Casimir inequalities for a spin-½ Heisenberg branched chain with five sites and one pendant spin per cell

Each cell n ∈ ℤ has spins aₙ, bₙ, cₙ, dₙ and fₙ of length ½ (ħ = 1), and

H = Σₙ [2 aₙ·bₙ + aₙ·cₙ + fₙ·aₙ₊₁ + cₙ·dₙ + dₙ·fₙ].

Bound the ground-state energy per cell, e, in exact rationals by adding angular momenta.

Bounds and percentage ranges are rounded outwards (lower ends down, upper ends up). The gap and percentages come from the printed bounds.

Averaged over n, let x = ⟨aₙ·bₙ⟩, y = ⟨aₙ·cₙ + fₙ·aₙ₊₁⟩/2 and z = ⟨cₙ·dₙ + dₙ·fₙ⟩/2, so that e = 2x + 2y + 2z. A block here is two groups of spins, with one coupling inside each and one between them. The pairs in a group of total length A add up to [A(A + 1) − Σs(s + 1)]/2, and groups of lengths A ≥ B have a scalar product in [−B(A + 1), AB]. A block's lowest level, averaged over its images under the lattice's symmetries, is a linear inequality on the means, and a linear program combines these.

Single bonds give x ≥ −3/4, y ≥ −3/4 and z ≥ −3/4, so e ≥ −3/2 − 3/2 − 3/2 = −9/2 = −4.5.

Blocks of three spins:
- a₁·(b₁ + c₁) ≥ −½×(1 + 1), so x + y ≥ −1 (the last optimum had −3/2).
- d₁·(c₁ + f₁) ≥ −½×(1 + 1), so z ≥ −1/2 (was −3/4).
Then e = 2(x + y) + 2z ≥ −2 − 1 = −3. An optimal point is x = −3/4, y = −1/4, z = −1/2. Such blocks of four, five or six gain nothing in x, y and z alone.

All two-group blocks of up to six among seven consecutive spins (ordered a₁, b₁, c₁, d₁, f₁, a₂, …), with 19 unknowns, stay at −3.

From above, take products of blocks in which two groups at full length are coupled to their least total spin. The projection theorem gives the moments, and a bond between blocks has their product. Periods of 1 and 2 cells were searched.
- Single spins, repeated every cell: point a₁, d₁ up and b₁, c₁, f₁ down. Then x = −1/4, y = −1/4 and z = −1/4, so e ≤ −3/2 = −1.5.
- Pairs, repeated every cell: couple a₁ with b₁ to a singlet, so that ⟨a₁·b₁⟩ = −3/4; likewise d₁ with f₁; point c₁ up. Then x = −3/4, y = 0 and z = (0 − 3/4)/2 = −3/8, so e ≤ −9/4 = −2.25.
- Up to five spins, repeated every cell: couple a₁ with b₁ to a singlet, so that ⟨a₁·b₁⟩ = −3/4; couple c₁ + f₁ (spin 1) with d₁ to total spin ½, pointing up, so that, for example, ⟨c₁·d₁⟩ = −1/2, ⟨cᶻ₁⟩ = 1/3 and ⟨dᶻ₁⟩ = −1/6. Then x = −3/4, y = 0 and z = −1/2, so e ≤ −5/2 = −2.5.

Numerically, locally translation-invariant density matrices on 11 spins certify e ≥ −2.70336 (0.8 s for the best cluster tried), and a matrix-product state of bond dimension 32 certifies e ≤ −2.70248 (0.5 s). The gap between the rational bounds −3 and −5/2 is 0.500, about 19% of |e| ≈ 2.70248. By the numerical bounds, the rational lower bound's own error is 59 to 60% of that gap.

The matrix-product state has x = −0.660, y = −0.207 and z = −0.484 (uncertified). Its excess over −3 is the sum of each inequality's slack times its multiplier:

inequality | slack | multiplier | product
x + y ≥ −1 | 0.133 | 2 | 0.266
z ≥ −1/2 | 0.016 | 2 | 0.032

These products, from the rounded means, add up to 0.298.

With coupling J on the y and z bonds, e = 2x + 2Jy + 2Jz. Other blocks then matter too:
- a₂·(f₁ + b₂ + c₂) ≥ −½×(3/2 + 1), so x + 2y ≥ −5/4.
- a₂·(f₁ + c₂) ≥ −½×(1 + 1), so y ≥ −1/2.

J | optimal x, y, z | e ≥
0 to 2 | −3/4, −1/4, −1/2 | −3/2 − (3/2)J
2 to 8 | −1/4, −1/2, −1/2 | −1/2 − 2J